Sharing the kinetic energy among the terms of the potential √r + 2r² + r⁴ in two dimensions

In the continuum in two dimensions, H = −∇² + V(r) (ħ = 1, mass ½), with V(r) = √r + 2r² + r⁴. Bound the lowest level E for |m| = 1, |m| = 2 and |m| = 4 by splitting H into three one-term problems. Errors, in brackets, are relative to the kinetic energy.

Bounds are rounded outwards (lower ones down, upper ones up), and the scaled levels ε are rounded down. Errors come from the printed numbers.

Give each term a share x of T = −∇². The lowest level of a sum is at least the sum of the lowest levels, which by scaling are x^(1/5) ε for √r, √2 √x ε for 2r² and x^(2/3) ε for r⁴. Each ε is the level for coefficients of unit size. It depends on λ, where the centrifugal term is (λ² − ¼)/r². For r², ε = 2 + 2λ. Validated node counts bound ε from below in the other cases. The best shares make ⟨T⟩ equal in the pieces' own ground states. Next, λ²/r² can have its own shares y, so that a piece's kinetic part is proportional to x(−d²/dr² − 1/(4r²)) + yλ²/r², and its own λ is λ√(y/x). The best y make the pieces agree on ⟨1/r²⟩ too. Moments are uncertified, as is a piece's slack, which is its energy in the true state minus its lowest level. Errors are measured from the middle of the true level's interval.

For |m| = 1, λ = 1, and the true level has 8.36776 < E < 8.36777, ⟨T⟩ ≈ 4.43 and ⟨1/r²⟩ ≈ 2.13. With ε = 2.08626, 4 and 5.39422, equal shares give 1.675 + 3.266 + 2.593, or E ≥ 7.53 (19%), and ⟨T⟩ ≈ 1.00, 4.90 and 5.19. Shares 0.0523, 0.409 and 0.5387 give 1.1563 + 3.6177 + 3.5713, or E ≥ 8.345 (0.51%), with ⟨T⟩ ≈ 4.42, 4.42 and 4.42, and ⟨1/r²⟩ ≈ 2.45, 2.21 and 2.04. With both kinds of share:
term | x | y | own λ | ε | level | ⟨1/r²⟩ | share of slack
√r | 0.038 | 0.068 | 1.3377 | 2.23428 | 1.1617 | 2.13 | 28%
2r² | 0.38 | 0.44 | 1.0761 | 4.15211 | 3.6197 | 2.13 | 37%
r⁴ | 0.582 | 0.492 | 0.91944 | 5.12877 | 3.5752 | 2.13 | 35%
This sums to E ≥ 8.356 (0.27%), so y removes 48% of the error. The radial function r exp(−½(r/b)²) has ⟨H⟩ ≈ 2/b² + 1.133√b + 4b² + 6b⁴. At b = 0.67 that is 4.4553 + 0.9274 + 1.7956 + 1.2091, so E ≤ 8.388 (0.46%). The radial function r exp(−½(r/b)^2.2) has ⟨H⟩ ≈ 2.3805/b² + 1.08943√b + 3.37247b² + 4.137997b⁴. At b = 0.733 that is 4.43058 + 0.93272 + 1.81199 + 1.19455, so E ≤ 8.3699 (0.048%).

For |m| = 2, λ = 2, and the true level has 12.77446 < E < 12.77447, ⟨T⟩ ≈ 7.06 and ⟨1/r²⟩ ≈ 1.14. With ε = 2.48857, 6 and 8.92808, equal shares give 1.998 + 4.899 + 4.292, or E ≥ 11.18 (23%), and ⟨T⟩ ≈ 1.20, 7.35 and 8.58. Shares 0.0364, 0.362 and 0.6016 give 1.2828 + 5.1053 + 6.3625, or E ≥ 12.750 (0.35%), with ⟨T⟩ ≈ 7.05, 7.05 and 7.05, and ⟨1/r²⟩ ≈ 1.26, 1.18 and 1.11. With both kinds of share:
term | x | y | own λ | ε | level | ⟨1/r²⟩
√r | 0.023 | 0.0439 | 2.7631 | 2.74037 | 1.28871 | 1.14
2r² | 0.32 | 0.386 | 2.1966 | 6.39317 | 5.11454 | 1.14
r⁴ | 0.657 | 0.5701 | 1.8630 | 8.41983 | 6.36327 | 1.14
This sums to E ≥ 12.7665 (0.11%), so y removes 67% of the error. The radial function r² exp(−½(r/b)^2.2) has ⟨H⟩ ≈ 3.676833/b² + 1.215185√b + 4.9079745b² + 7.84916b⁴. At b = 0.721 that is 7.072995 + 1.031834 + 2.551366 + 2.121115, so E ≤ 12.7774 (0.042%).

For |m| = 4, λ = 4, and the true level has 22.38958 < E < 22.38959, ⟨T⟩ ≈ 13.0 and ⟨1/r²⟩ ≈ 0.631. With ε = 3.08742, 10 and 17.0776, equal shares give 2.48 + 8.16 + 8.21, or E ≥ 18.8 (28%), and ⟨T⟩ ≈ 1.49, 12.2 and 16.4. Shares 0.0223, 0.298 and 0.6797 give 1.4430 + 7.7201 + 13.2020, or E ≥ 22.365 (0.19%), with ⟨T⟩ ≈ 12.9, 13.0 and 12.9, and ⟨1/r²⟩ ≈ 0.674, 0.648 and 0.623. With both kinds of share:
term | x | y | own λ | ε | level | ⟨1/r²⟩
√r | 0.012 | 0.0252 | 5.7966 | 3.50641 | 1.44777 | 0.631
2r² | 0.25 | 0.314 | 4.4829 | 10.9657 | 7.75392 | 0.631
r⁴ | 0.738 | 0.6608 | 3.7850 | 16.1426 | 13.18290 | 0.631
This sums to E ≥ 22.3845 (0.039%), so y removes 79% of the error. The radial function r⁴ exp(−½(r/b)^2.3) has ⟨H⟩ ≈ 7.07847/b² + 1.349235√b + 7.08842b² + 14.7498b⁴. At b = 0.739 that is 12.96136 + 1.15987 + 3.87114 + 4.39910, so E ≤ 22.3915 (0.015%).